Weighted clusters for the mixed-spin (1/2, 1) XXZ model on a modulated triangular lattice, J = (0.6, 0.4, 1, 1), Δ = 3

Spins 1/2 (A sites) and 1 (B sites) sit on an infinite triangular lattice with a periodic pattern of couplings. Its 2D cell has three sites (A1, A2, B), and B(−1,1) is B shifted by (−1,1) cells. Each cell's nine bonds form four symmetry classes:
class 1, J₁ = 0.6: A1–A2 (making dimers)
class 2, J₂ = 0.4: A1–B(−1,1), A2–B(1,0) (making three-site paths)
class 3, J₃ = 1: A1–B, A1–B(0,1), A2–B, A2–B(0,1) (making one-dimensional strands)
class 4, J₄ = 1: A1–A2(−1,0), A1–A2(−1,1) (making chains)
H = Σ J (SˣᵢSˣⱼ + SʸᵢSʸⱼ + Δ SᶻᵢSᶻⱼ) counts each bond once, with Δ = 3 and ħ = 1. Bound the ground-state energy per site, e.

Bounds are rounded outwards (lower ones down, upper ones up), and the levels in the term-by-term sum down. Gaps and percentages come from the printed numbers.

Let t₁, t₂, t₃, t₄ be the means of ⟨SˣSˣ + SʸSʸ⟩ over each class and z₁, z₂, z₃, z₄ those of ⟨SᶻSᶻ⟩ over each class. Then e = 0.2 t₁ + (4/15)t₂ + (4/3)t₃ + (2/3)t₄ + 0.6 z₁ + 0.8 z₂ + 4z₃ + 2z₄. One bond splits by its total Sᶻ, with levels −0.75, −0.15, 0.45 in class 1; −0.3 ± √0.17, 0.6 in class 2; −0.75 ± √1.0625, 1.5 in class 3; −1.25, −0.25, 0.75 in class 4. Term by term, e ≥ −(1/3) × 0.75 − (2/3) × 0.7124 − (4/3) × 1.7808 − (2/3) × 1.25 > −3.9327.

Any state bounds e from above. These repeat a unit along the given cell vectors, perhaps with commuting or disjoint gates on top, so that interval arithmetic can evaluate them on the infinite lattice.
optimized unit | repeated by | e ≤
twelve unentangled spins | (2,−1) (0,2) | −1.95 + 10⁻⁶
twelve spins with 36 commuting gates exp(−iθSᶻSᶻ), one a bond, in local axes | (2,−1) (0,2) | −2.0344
one 13-site and one 11-site cluster | (2,1) (2,−3) | −2.0121
one 13-site and one 11-site cluster joined by four 4-site, one 3-site and one 2-site gate | (2,1) (2,−3) | −2.0340

For Anderson's cluster bound, spread one cell's total couplings, 0.6 for t₁, 0.8 for t₂, 4 for t₃, 2 for t₄, 1.8 for z₁, 2.4 for z₂, 12 for z₃ and 6 for z₄, over the matching terms in a cluster, to make an operator W. Averaged over its symmetry copies, ⟨W⟩ = 3e in the ground state, so e ≥ λ/3 for its lowest eigenvalue λ. The weights can be tuned, and other terms added with weights that cancel over equivalent places, since neither changes that average. These are five of 38 clusters tried with tuned weights, each the best trade-off of bound and simplicity in its size range, except IV, picked as a weaker contrast:
I, a triangle with two of its nine neighbours: A1, B, A2(−1,0), A2, B(0,1)
II, A1 with five of its six neighbours: A1, A2, B, B(0,1), A2(−1,0), A2(−1,1)
III, a triangle with seven of its nine neighbours: A1, A2, B, B(0,1), A2(−1,0), A1(1,−1), A1(0,−1), A2(0,−1), A1(1,0), A2(−1,1)
IV, B with its six neighbours and four further sites: B, A2(−1,0), A1(1,−1), A1, A2, A1(0,−1), A2(0,−1), A1(1,0), A2(−1,1), A2(−1,−1), A1(1,−2)
V, B with its six neighbours and six further sites: B, A2(−1,0), A1(1,−1), A1, A2, A1(0,−1), A2(0,−1), B(0,1), B(0,−1), A1(1,0), A2(−1,1), A2(−1,−1), A1(1,−2)

The table has certified lower bounds on e, with the number of free weights in brackets. The gap is from a row's best bound to the best trial state's energy, relative to that energy's magnitude, 2.0344.
cluster | sites | bonds by class | equal weights | tuned weights | added one- and two-site terms | added three-site terms | gap | seconds
I | 5 | 1+1+4+1 | −2.1602 | −2.0933 (6) | −2.0933 (7) | −2.0933 (15) | 2.9% | 0.1
II | 6 | 1+2+4+2 | −2.0897 | −2.0713 (2) | none free | −2.0713 (4) | 1.8% | 0.2
III | 10 | 2+4+6+6 | −2.1453 | −2.0432 (12) | −2.0409 (23) | −2.0406 (53) | 0.30% | 3
IV | 11 | 2+2+4+8 | −2.3645 | −2.0945 (2) | −2.0906 (8) | none free | 2.8% | 2
V | 13 | 2+6+8+8 | −2.0972 | −2.0408 (6) | −2.0386 (15) | not run | 0.21% | 10
On V, tuned weights close 90% of the gap from −2.0972 and added one- and two-site terms 3.5%. The 10 sites of III beat the 11 of IV by 0.05.

Number the sites of V from 1 to 13. Each row's terms share its weight evenly.
for | terms | equal weight | mean in a ground state of that W | tuned weight
t₁ | 4–5, 6–7 | 0.6 | 0.021 | 0.6
t₂ | 1–2, 1–3 | 4/15 | 0.014 | 0.75
t₂ | 8–10, 8–11, 9–12, 9–13 | 8/15 | −0.079 | 0.05
t₃ | 1–4, 1–5, 1–6, 1–7 | 2 | −0.138 | 2.82
t₃ | 4–8, 5–8, 6–9, 7–9 | 2 | −0.162 | 1.18
t₄ | 2–4, 2–6, 3–5, 3–7 | 1 | −0.055 | 1.46
t₄ | 4–11, 5–10, 6–12, 7–13 | 1 | 0.005 | 0.54
z₁ | 4–5, 6–7 | 1.8 | 0.226 | 1.8
z₂ | 1–2, 1–3 | 0.8 | 0.474 | −1.07
z₂ | 8–10, 8–11, 9–12, 9–13 | 1.6 | −0.483 | 3.47
z₃ | 1–4, 1–5, 1–6, 1–7 | 6 | −0.466 | 8.36
z₃ | 4–8, 5–8, 6–9, 7–9 | 6 | −0.472 | 3.64
z₄ | 2–4, 2–6, 3–5, 3–7 | 3 | −0.237 | −1.15
z₄ | 4–11, 5–10, 6–12, 7–13 | 3 | 0.235 | 7.15
Equal weights let z₄ be −0.237 on 2–4 but 0.235 on the equivalent 4–11. Tuning gives these two terms the weights −0.29 and 1.8, and both means become −0.241 in a mixture of the tuned W's lowest states. For total Sᶻ = 0, 1, 2, 3, 4, W's lowest levels are −6.1100, −6.1157, −6.1238, −6.1236, −6.1222, and no other sector goes below the least of them. With these rounded weights, interval Cholesky factorization proves W ≥ −6.1238, so e ≥ −2.0413. The table's −2.0408 comes from a separate certificate, with the weights tuned to seven decimals.

That optimum still tells apart operators that the lattice makes equivalent. Added terms equalize the set below, the best of up to four tried, using one of the nine further free weights.
added terms | mean beforehand | weight
Sᶻ₂Sᶻ₁₁, Sᶻ₃Sᶻ₁₀, Sᶻ₂Sᶻ₁₂, Sᶻ₃Sᶻ₁₃ | 0.246 | 0.47
Sᶻ₄Sᶻ₆, Sᶻ₅Sᶻ₇ | 0.233 | −0.47
The 14 earlier weights are now 0.6, 0.72, 0.08, 2.68, 1.32, 1.28, 0.72, 1.8, −0.08, 2.48, 9.35, 2.65, 0.42, 5.58. With this rounding, W ≥ −6.1171, so e ≥ −2.0391, a gain of 0.0022. The table's −2.0386 comes from a separate certificate, with all 15 free weights tuned to seven decimals.

The best lower bound is the table's entry for V with added one- and two-site terms, whose certificate isn't printed. So −2.0386 ≤ e ≤ −2.0344, which is 0.0844 to 0.0886 below the unentangled state's −1.95. Diagonalizing 12 sites with periods (2,−1) (0,2) gives an uncertified −2.0402, which the lower bound rules out for the infinite lattice.
uncertified mean | optimum of cluster V | best trial state | difference × coefficient in e
t₁ | 0.0121 | 0.0106 | −0.0003
t₂ | 0.0073 | 0.0082 | 0.0002
t₃ | −0.1138 | −0.1033 | 0.0140
t₄ | −0.0422 | −0.0398 | 0.0016
z₁ | 0.2337 | 0.2361 | 0.0014
z₂ | 0.4708 | 0.4750 | 0.0034
z₃ | −0.4772 | −0.4803 | −0.0124
z₄ | −0.2355 | −0.2375 | −0.0040
The last column adds up to 0.0039, which differs from cluster V's gap of 0.0042 owing to rounding.

Retuning cluster III, without added terms, at other values of Δ gives these bounds, beside some of its uncertified means:
Δ | e ≥ | z₁ | z₂ | z₃ | z₄
0 | −0.7593 | 0.01 | 0.01 | −0.10 | −0.02
1 | −0.9825 | 0.07 | −0.03 | −0.24 | −0.02
2 | −1.4434 | 0.20 | 0.43 | −0.44 | −0.22
4 | −2.6697 | 0.24 | 0.49 | −0.49 | −0.24
5 | −3.3059 | 0.24 | 0.49 | −0.49 | −0.25
7 | −4.5900 | 0.25 | 0.50 | −0.50 | −0.25
Used as a trial state at another Δ, the original ground state has energy e + (0.2 z₁ + (4/15)z₂ + (4/3)z₃ + (2/3)z₄)(Δ − 3), which can't be below that row's bound. Since e ≤ −2.0344, Δ = 4 gives 0.2 z₁ + (4/15)z₂ + (4/3)z₃ + (2/3)z₄ ≥ (−2.6697 + 2.0344)/1 ≥ −0.636 and Δ = 2 gives 0.2 z₁ + (4/15)z₂ + (4/3)z₃ + (2/3)z₄ ≤ (−1.4434 + 2.0344)/(−1) ≤ −0.591.